Weighted clusters for the spin-1/2 ring-exchange model on the square-octagon lattice with the diameters of its octagons, J = (1, 1, 1), K = 1

Spins 1/2 sit on the infinite square-octagon lattice with the diameters of its octagons. Its 2D cell has four sites (A1 to A4), and A4(0,−1) is A4 shifted by (0,−1) cells. Each cell's ten bonds form three symmetry classes:
class 1, J₁ = 1: A1–A2, A1–A3, A2–A4, A3–A4 (making squares)
class 2, J₂ = 1: A1–A4(0,−1), A2–A3(1,0) (making dimers)
class 3, J₃ = 1: A1–A4(1,−1), A1–A4(−1,−1), A2–A3(1,1), A2–A3(1,−1) (diameters, making chains)
H = Σ J Sᵢ·Sⱼ + K Σ R counts each bond once, with K = 1 and ħ = 1. Each cell has a term R on the rings A1–A4(0,−1)–A1(1,0)–A4(1,−1) and A2–A3(1,0)–A2(0,1)–A3(1,1). It is the cyclic permutation of the four spins plus its inverse. Bound the ground-state energy per site, e.

Bounds are rounded outwards (lower ones down, upper ones up). Unless stated otherwise, gaps and percentages come from the printed numbers.

Let c₁, c₂, c₃ be the means of ⟨S·S⟩ over each class and r that of ⟨R⟩ over the rings. Then e = c₁ + 0.5 c₂ + c₃ + 0.5 r. One bond has S·S = −3/4, 1/4 at total spin 0, 1, with levels −0.75, 0.25. R lies between −2 and 2. Term by term, e ≥ −(5/2) × 0.75 − (1/2) × 2 = −2.8750.

Any state bounds e from above. These repeat a unit along the given cell vectors, perhaps with commuting or disjoint gates on top, so that interval arithmetic can evaluate them on the infinite lattice.
optimized unit | repeated by | e ≤
16 unentangled spins | (2,0) (0,2) | −0.5402
one 16-site cluster | (2,0) (1,−2) | −0.8927
one 14-site and one 10-site cluster joined by four 4-site and two 3-site gates | (2,0) (0,3) | −0.9324

For Anderson's cluster bound, spread one cell's total couplings, 4 for c₁, 2 for c₂, 4 for c₃ and 2 for r, over the matching terms in a cluster, to make an operator W. Averaged over its symmetry copies, ⟨W⟩ = 4e in the ground state, so e ≥ λ/4 for its lowest eigenvalue λ. The weights can be tuned, and other terms added with weights that cancel over equivalent places, since neither changes that average. These are six of 46 clusters tried with tuned weights, each the best trade-off of bound and simplicity in its size range, except V, picked as a weaker contrast:
I, a square with two of its twelve neighbours: A1, A4(0,−1), A1(1,0), A4(1,−1), A2(0,−1), A3(1,−1)
II, A1 with its five neighbours and three further sites: A1, A4(0,−1), A2, A3, A4, A4(1,−1), A4(−1,−1), A1(1,0), A1(−1,0)
III, A1 with its five neighbours and five further sites: A1, A4(0,−1), A2, A3, A4, A4(1,−1), A4(−1,−1), A1(1,0), A1(−1,0), A2(0,−1), A3(0,−1)
IV, a square with eight of its twelve neighbours: A1, A4(0,−1), A1(1,0), A4(1,−1), A2, A2(0,−1), A3(1,0), A3(1,−1), A1(−1,0), A1(2,0), A4(−1,−1), A4(2,−1)
V, a square with eight of its twelve neighbours: A1, A2, A3(1,−1), A4(1,−1), A1(1,0), A2(0,−1), A3(1,0), A4(0,−1), A3, A4, A1(1,−1), A2(1,−1)
VI, a square with its twelve neighbours: A1, A4(0,−1), A1(1,0), A4(1,−1), A2, A2(0,−1), A3(1,0), A3(1,−1), A3, A2(1,0), A3(0,−1), A2(1,−1), A1(−1,0), A1(2,0), A4(−1,−1), A4(2,−1)

The table has certified lower bounds on e, with the number of free weights in brackets. The gap is from a row's best bound to the best trial state's energy, relative to 1.0574, that state's depth below the infinite-temperature energy 0.125.
cluster | sites | bonds by class | equal weights | tuned weights | added pair terms | added four-site terms | gap | seconds
I | 6 | 2+3+2 | −1.5417 | −1.5213 (1) | −1.5140 (3) | none free | 55% | <0.1
II | 9 | 4+3+4 | −1.5333 | −1.3667 (3) | −1.3364 (7) | −1.3183 (15) | 36% | 0.3
III | 11 | 6+3+4 | −1.4488 | −1.3246 (4) | −1.3096 (17) | not run | 36% | 0.4
IV | 12 | 4+6+8 | −1.3848 | −1.2514 (6) | −1.2465 (9) | −1.2386 (47) | 29% | 2
V | 12 | 10+4+4 | −1.6098 | −1.5024 (4) | −1.5008 (7) | −1.4994 (41) | 54% | 5
VI | 16 | 8+6+8 | −1.3589 | −1.2116 (7) | −1.2020 (16) | not run | 25% | 29
On VI, tuned weights close 35% of the gap from −1.3589 and added pair terms 2.3%. The 11 sites of III beat the 12 of V by 0.1898.

Number the sites of VI from 1 to 16. Each row's terms share its weight evenly.
for | terms | equal weight | mean in a ground state of that W | tuned weight
c₁ | 1–5, 2–6, 3–7, 4–8 | 2 | −0.101 | 2.446
c₁ | 1–9, 2–11, 3–10, 4–12 | 2 | −0.346 | 1.554
c₂ | 1–2, 3–4 | 2/3 | −0.063 | 2.074
c₂ | 5–7, 6–8 | 2/3 | −0.246 | −0.063
c₂ | 13–15, 14–16 | 2/3 | −0.462 | −0.011
c₃ | 1–4, 2–3 | 1 | −0.178 | 2.34
c₃ | 1–15, 2–13, 3–16, 4–14 | 2 | −0.208 | 1.784
c₃ | 5–8, 6–7 | 1 | −0.253 | −0.124
r | 1–2–3–4 | 0.5 | −0.959 | 0.905
r | 3–4–14–16, 13–15–1–2 | 1 | −1.756 | 0.985
r | 6–8–5–7 | 0.5 | −1.888 | 0.11
Equal weights let r be −1.888 on 6–8–5–7 but −0.959 on the equivalent 1–2–3–4. Tuning gives these two terms the weights 0.11 and 0.91, and both means become −1.545 in a mixture of the tuned W's lowest states. For total Sᶻ = 0, 1, 2, 3, 4, W's lowest levels are −4.8464, −4.8464, −4.8463, −4.8463, −4.8463, and no other sector goes below the least of them. With these rounded weights, interval Cholesky factorization proves W ≥ −4.8464, so e ≥ −1.2116.

That optimum still tells apart operators that the lattice makes equivalent. Added terms equalize the sets (a), (b) and (c) in turn, each the best of up to four tried, using seven of the nine further free weights.
set | added terms | mean just before its turn | weight
(a) | S·S on 1–6, 2–5, 3–8, 4–7 | −0.038 | −0.08
(a) | S·S on 1–7, 2–8, 3–5, 4–6 | 0.017 | 0.69
(a) | S·S on 1–11, 2–9, 3–12, 4–10 | −0.069 | −0.5
(a) | S·S on 9–13, 10–14, 11–15, 12–16 | −0.052 | −0.11
(b) | S·S on 1–12, 2–10, 3–11, 4–9 | 0.062 | 0.22
(b) | S·S on 5–15, 6–13, 7–16, 8–14 | 0.021 | −0.22
(c) | S·S on 1–3, 2–4 | 0.026 | −0.23
(c) | S·S on 1–13, 2–15, 3–14, 4–16 | 0.040 | 0.17
(c) | S·S on 5–6, 7–8 | 0.066 | 0.08
(c) | S·S on 9–11, 10–12 | −0.018 | −0.02
The eleven earlier weights are now 2.3, 1.7, 1.38, 0.36, 0.26, 1.58, 2.24, 0.18, 0.86, 1.07, 0.07. With this rounding, W ≥ −4.8100, so e ≥ −1.2025, a gain of 0.0091. With unrounded weights, the three steps bring 79%, 13% and 8% of the gain. The table's −1.2020 comes from a separate certificate, with all 16 free weights tuned to seven decimals.

The best lower bound is the table's entry for VI with added pair terms, whose certificate isn't printed. So −1.2020 ≤ e ≤ −0.9324, which is 0.3922 to 0.6618 below the unentangled state's −0.5402. Diagonalizing 20 sites with periods (2,−1) (1,2) gives an uncertified −1.0629.
uncertified mean | optimum of cluster VI | best trial state | difference × coefficient in e
c₁ | −0.1430 | −0.1165 | 0.0265
c₂ | −0.1890 | −0.1948 | −0.0029
c₃ | −0.1938 | −0.1276 | 0.0662
r | −1.5411 | −1.1821 | 0.1795
The last column adds up to 0.2693, which differs from cluster VI's gap of 0.2696 owing to rounding.

Retuning cluster IV, without added terms, at other values of K gives these bounds, beside its uncertified means:
K | e ≥ | c₁ | c₂ | c₃ | r
0.25 | −0.9120 | −0.61 | −0.05 | −0.24 | −0.26
0.5 | −0.9682 | −0.50 | −0.12 | −0.22 | −0.78
0.75 | −1.0925 | −0.36 | −0.18 | −0.21 | −1.15
1.25 | −1.4398 | −0.17 | −0.20 | −0.17 | −1.60
1.5 | −1.6438 | −0.14 | −0.20 | −0.16 | −1.65
2 | −2.0647 | −0.11 | −0.20 | −0.15 | −1.71
Used as a trial state at another K, the original ground state has energy e + (0.5 r)(K − 1), which can't be below that row's bound. Since e ≤ −0.9324, K = 0.25 gives r ≤ (−0.9120 + 0.9324)/(−0.375) ≤ −0.054.